At which order in the interaction does each density-matrix bound fail? Stibine (SbH₃) with Sb–H at 3.4 Å, (8e, 7o)

The model geometry is C3v, with these bond lengths in Å: each Sb–H 1.72. Angle: H1–Sb–H2 91°. From there Sb–H1, Sb–H2 and Sb–H3 are set to 3.4 Å, the pieces moving rigidly. H is the Coulomb Hamiltonian of 8 electrons in the 7 active orbitals of a ¹A′ CASSCF/def2-SVP (core potential on Sb) solution, with 9 inner orbitals (6 a′, 3 a″) kept full. The orbitals listed are the canonical Hartree–Fock orbitals of this H. This finite model is defined by its integrals in double precision, and its lower bounds say nothing about the continuum.

Orbitals (Cs labels; main atomic weights):
1 (a′): Sb 5s
2 (a′): σ(Sb–H); Sb 5p 51%, H 1s 48%
3 (a′): σ(Sb–H1); Sb 5p 46%, H1 1s 36%
4 (a″): σ(Sb–H2, Sb–H3); H2/H3 1s 53%, Sb 5p 46%
5 (a′): σ*(Sb–H); H 1s 50%, Sb 5p 48%
6 (a′): σ*(Sb–H1); Sb 5p 53%, H1 1s 31%
7 (a″): σ*(Sb–H2, Sb–H3); Sb 5p 53%, H2/H3 1s 46%

The determinant Φ with occupations |2222000⟩ lies at −240.4434 hartree. E is H's lowest singlet eigenvalue, in millihartree (mEh) from there, and −E will be called the correlation energy. Now let F be Φ's Fock operator and H(λ) = F + λ(H − F), with integrals again in double precision. E(λ) is its lowest singlet eigenvalue minus ⟨Φ|H(λ)|Φ⟩. How do the lower bounds on E(λ)/λ² depend on λ?

Energy bounds are rounded outwards (lower ones down, upper ones up). The gaps and percentages that follow come from the printed numbers.

⟨H⟩ is linear in the one- and two-electron density matrices (the moments), so its minimum under conditions that every state obeys is a lower bound, here certified in interval arithmetic. The minimizing moments are called the optimum. With annihilators a, occupations n = a†a and their total N, ⟨B†B⟩ ≥ 0 for any linear combination B of monomials aa (D), a†a† (Q) or a†a (G). For aaa (T1) or a†aa (T2), the three-electron terms cancel in ⟨B†B + BB†⟩ ≥ 0. The moments are spin-invariant, and obey the sum rules ⟨X(N − 8)⟩ = ⟨XS_z⟩ = 0 for X = 1 or a†a.

The orbital energies are −670, −294, −294, −294, −63, −63, −63 mEh. As λ → 0, E/λ² tends to the MP2 energy. In it, moving electrons i,j → a,b gives −c(x² + y² − xy)/Δ, with the repulsion integrals x = (i,a|j,b) and y = (i,b|j,a), the rise Δ in orbital energies, and c = 1, 2 or 4 orderings of the indices. The largest terms are:
2,3 → 5,6: (2,5|3,6) = 67 and (2,6|3,5) = 44, so −4×(67² + 44² − 67×44)/462 = −30.1
2,4 → 5,7: (2,5|4,7) = 67 and (2,7|4,5) = 44, so −4×(67² + 44² − 67×44)/462 = −30.1
4,4 → 7,7: (4,7|4,7) = 98, so −98²/462 = −20.8
3,3 → 6,6: (3,6|3,6) = 98, so −98²/462 = −20.8
3,4 → 6,7: (3,6|4,7) = 48 and (3,7|4,6) = 25, so −4×(48² + 25² − 48×25)/462 = −15.0
2,2 → 5,5: (2,5|2,5) = 77, so −77²/462 = −12.8
3,4 → 5,7: (3,5|4,7) = −29 and (3,7|4,5) = −29, so −4×(29² + 29² − 29×29)/462 = −7.3
From unrounded integrals, all terms add up to −183.07 (uncertified).

Bounds on E/λ², from above by the numerically exact full-CI state Ψ, with each gap as a share of that correlation energy. Pauli caps each spin orbital at one electron, and – was not solved.
λ | weight of Φ | upper | D+Pauli | DQ | DG | DQG | DQG+T1 | DQG+T1+T2
1/32 | 0.99961 | −185.864 | −20700 (11037%) | −585 (215%) | −200.33 (7.8%) | −189.62 (2.0%) | −186.565 (0.38%) | –
1/16 | 0.99838 | −188.783 | −11036 (5746%) | −587 (211%) | −203.82 (8.0%) | −192.72 (2.1%) | −189.502 (0.38%) | –
1/8 | 0.9931 | −195.0139 | −6310 (3136%) | −591 (203%) | −211.41 (8.4%) | −199.39 (2.2%) | −195.841 (0.42%) | −195.0210 (0.0036%)
1/4 | 0.9683 | −209.1861 | −4009 (1816%) | −598 (186%) | −229.3 (9.6%) | −214.80 (2.7%) | −210.442 (0.60%) | −209.2258 (0.019%)
1/2 | 0.8346 | −245.036 | −2794 (1040%) | −614 (151%) | −275.7 (13%) | −253.60 (3.5%) | −247.57 (1.0%) | −245.256 (0.090%)
1 | 0.221 | −335.421 | −1921 (473%) | −689 (105%) | −371.6 (11%) | −342.16 (2.0%) | −337.186 (0.53%) | −335.675 (0.076%)
2 | 0.022 | −337.5389 | −1129 (234%) | −585 (73%) | −370.8 (9.9%) | −339.497 (0.58%) | −337.934 (0.12%) | −337.6221 (0.025%)
−1/2 | 0.9327 | −151.624 | −4887 (3123%) | −561 (270%) | −165.53 (9.2%) | −156.73 (3.4%) | −154.94 (2.2%) | −151.946 (0.21%)
−1 | 0.769 | −135.782 | −2766 (1937%) | −638 (370%) | −152.93 (13%) | −146.40 (7.8%) | −145.04 (6.8%) | −137.397 (1.2%)
seconds at λ = 1 | – | – | 0.07 | 0.07 | 0.1 | 0.2 | 0.3 | 1.9

If a gap in E goes as λᵖ, then doubling λ multiplies the gap in E/λ² by 2ᵖ⁻².
conditions | λ | p
D+Pauli | 1/32 to 1/16 | 2 + log₂(10847.217/20514.136) = 1.1
DQ | 1/32 to 1/16 | 2 + log₂(398.217/399.136) = 2.0
DG | 1/32 to 1/16 | 2 + log₂(15.037/14.466) = 2.1
DQG | 1/32 to 1/16 | 2 + log₂(3.937/3.756) = 2.1
DQG+T1 | 1/32 to 1/16 | 2 + log₂(0.719/0.701) = 2.0
DQG+T1+T2 | 1/8 to 1/4 | 2 + log₂(0.0397/0.0071) = 4.5
To judge by these couplings: D+Pauli fails already at first order; DQ, DG, DQG and DQG+T1 get the second-order (MP2) term wrong; DQG+T1+T2 has an error that falls much faster than λ².

An eigenvalue is the least value of a condition's mean square over B with coefficients of norm 1. These are uncertified, like the moments below (– if above −10⁻⁵).
λ | 1/8 | 1/4 | 1/2 | 1 | 2 | −1/2 | −1
G at the DQ optimum | −0.13 | −0.41 | −1.1 | −2.0 | −2.0 | −0.90 | −1.9
T1 at the DQG optimum | −0.00030 | −0.0015 | −0.0097 | −0.061 | −0.077 | −0.0042 | −0.0077
T2 at the DQG optimum | −0.00056 | −0.0029 | −0.016 | −0.10 | −0.13 | −0.0094 | −0.015

At λ = 1/4, the DQ optimum violates G, for example on orbitals 5 [σ*(Sb–H)] and 6 [σ*(Sb–H1)]. Take B₁ = a†₅↑a₆↓ and B₂ = a†₆↑a₅↓.
rounded mean of | Ψ | DQ
B₁†B₁ = (1−n₅↑)n₆↓ = n₆↓ − n₅↑n₆↓ | 0.007 | −0.003
B₂†B₂ = n₅↓(1−n₆↑) = n₅↓ − n₅↓n₆↑ | 0.008 | −0.003
B₁†B₂ = a†₆↓a₅↑a†₆↑a₅↓ = −a†₆↑a†₆↓a₅↓a₅↑ | −0.004 | −0.016
The last column's −0.003 for B₁ is already impossible, and the cross term makes it worse. For B = B₁ + B₂, ⟨B†B⟩ = −0.003 − 0.003 − 2×0.016 = −0.038, against 0.007 in Ψ.

At λ = 1/4, the DQG optimum violates T1, for example on orbitals 2 [σ(Sb–H)], 3 [σ(Sb–H1)], 4 [σ(Sb–H2, Sb–H3)], 5 [σ*(Sb–H)], 6 [σ*(Sb–H1)] and 7 [σ*(Sb–H2, Sb–H3)]. Take B₁ = a₆↓a₆↑a₂↑, B₂ = a₆↓a₅↑a₃↑ and B₃ = a₇↑a₆↓a₄↑ (braces are anticommutators).
rounded mean of | Ψ | DQG
{B₁†, B₁} = n₂↑n₆↑n₆↓ + (1−n₂↑)(1−n₆↑)(1−n₆↓) = 1 − n₂↑ − n₆↑ − n₆↓ + n₂↑n₆↑ + n₂↑n₆↓ + n₆↑n₆↓ | 0.01005 | 0.01234
{B₂†, B₂} = n₃↑n₅↑n₆↓ + (1−n₃↑)(1−n₅↑)(1−n₆↓) | 0.00561 | 0.00381
{B₃†, B₃} = n₄↑n₆↓n₇↑ + (1−n₄↑)(1−n₆↓)(1−n₇↑) | 0.00400 | 0.00285
{B₁†, B₂} = [n₆↓ + (1−n₆↓)]a†₂↑a†₆↑a₅↑a₃↑ = a†₂↑a†₆↑a₅↑a₃↑ | −0.00530 | −0.00592
{B₁†, B₃} = −[n₆↓ + (1−n₆↓)]a†₂↑a†₆↑a₇↑a₄↑ = −a†₂↑a†₆↑a₇↑a₄↑ | −0.00172 | −0.00130
{B₂†, B₃} = −[n₆↓ + (1−n₆↓)]a†₃↑a†₅↑a₇↑a₄↑ = −a†₃↑a†₅↑a₇↑a₄↑ | −0.00182 | −0.00153
For B = B₁ + 2B₂ + B₃, the last column gives ⟨B†B + BB†⟩ = 0.01234 + 4×0.00381 + 0.00285 − 4×0.00592 − 2×0.00130 − 4×0.00153 = −0.00197, against 0.00457 in Ψ.

At λ = 1/4, the DQG optimum violates T2, for example on orbitals 2 [σ(Sb–H)], 3 [σ(Sb–H1)], 4 [σ(Sb–H2, Sb–H3)], 5 [σ*(Sb–H)], 6 [σ*(Sb–H1)] and 7 [σ*(Sb–H2, Sb–H3)]. Take B₁ = a†₃↓a₆↑a₂↑, B₂ = a†₃↓a₅↑a₃↑ and B₃ = a†₃↓a₇↑a₄↑.
rounded mean of | Ψ | DQG
{B₁†, B₁} = n₂↑(1−n₃↓)n₆↑ + (1−n₂↑)n₃↓(1−n₆↑) = n₃↓ − n₂↑n₃↓ + n₂↑n₆↑ − n₃↓n₆↑ | 0.01012 | 0.01256
{B₂†, B₂} = n₃↑(1−n₃↓)n₅↑ + (1−n₃↑)n₃↓(1−n₅↑) | 0.00565 | 0.00386
{B₃†, B₃} = (1−n₃↓)n₄↑n₇↑ + n₃↓(1−n₄↑)(1−n₇↑) | 0.00382 | 0.00251
{B₁†, B₂} = [(1−n₃↓) + n₃↓]a†₂↑a†₆↑a₅↑a₃↑ = a†₂↑a†₆↑a₅↑a₃↑ | −0.00530 | −0.00592
{B₁†, B₃} = [(1−n₃↓) + n₃↓]a†₂↑a†₆↑a₇↑a₄↑ = a†₂↑a†₆↑a₇↑a₄↑ | 0.00172 | 0.00130
{B₂†, B₃} = [(1−n₃↓) + n₃↓]a†₃↑a†₅↑a₇↑a₄↑ = a†₃↑a†₅↑a₇↑a₄↑ | 0.00182 | 0.00153
For B = B₁ + 2B₂ − 2B₃, the last column gives ⟨B†B + BB†⟩ = 0.01256 + 4×0.00386 + 4×0.00251 − 4×0.00592 − 4×0.00130 − 8×0.00153 = −0.00308, against 0.00536 in Ψ.

At λ = 2, the DQ optimum violates G, for example on orbitals 3 [σ(Sb–H1)] and 6 [σ*(Sb–H1)]. For B = a†₆↑a₃↑, B†B = n₃↑(1−n₆↑) = n₃↑ − n₃↑n₆↑ has the mean 0.291 in Ψ, but −0.500 in that optimum.

At λ = −1, the DG optimum violates Q, for example on orbitals 1 [Sb 5s], 3 [σ(Sb–H1)] and 6 [σ*(Sb–H1)]. Take B₁ = a†₆↑a†₆↓, B₂ = a†₃↑a†₃↓ and B₃ = a†₁↑a†₁↓.
rounded mean of | Ψ | DG
B₁†B₁ = (1−n₆↑)(1−n₆↓) = 1 − n₆↑ − n₆↓ + n₆↑n₆↓ | 0.871 | 0.865
B₂†B₂ = (1−n₃↑)(1−n₃↓) = 1 − n₃↑ − n₃↓ + n₃↑n₃↓ | 0.033 | 0.047
B₃†B₃ = (1−n₁↑)(1−n₁↓) = 1 − n₁↑ − n₁↓ + n₁↑n₁↓ | 0.003 | 0.006
B₁†B₂ = a₆↓a₆↑a†₃↑a†₃↓ = a†₃↑a†₃↓a₆↓a₆↑ | 0.155 | 0.185
B₁†B₃ = a₆↓a₆↑a†₁↑a†₁↓ = a†₁↑a†₁↓a₆↓a₆↑ | 0.026 | 0.071
B₂†B₃ = a₃↓a₃↑a†₁↑a†₁↓ = a†₁↑a†₁↓a₃↓a₃↑ | 0.006 | 0.001
For B = B₁ − 3B₂ − 4B₃, the last column gives ⟨B†B⟩ = 0.865 + 9×0.047 + 16×0.006 − 6×0.185 − 8×0.071 + 24×0.001 = −0.270, against 0.222 in Ψ.

The DQ gap is 9.8 times the DG gap with repulsion (λ = 1), and 29 times it with attraction (λ = −1).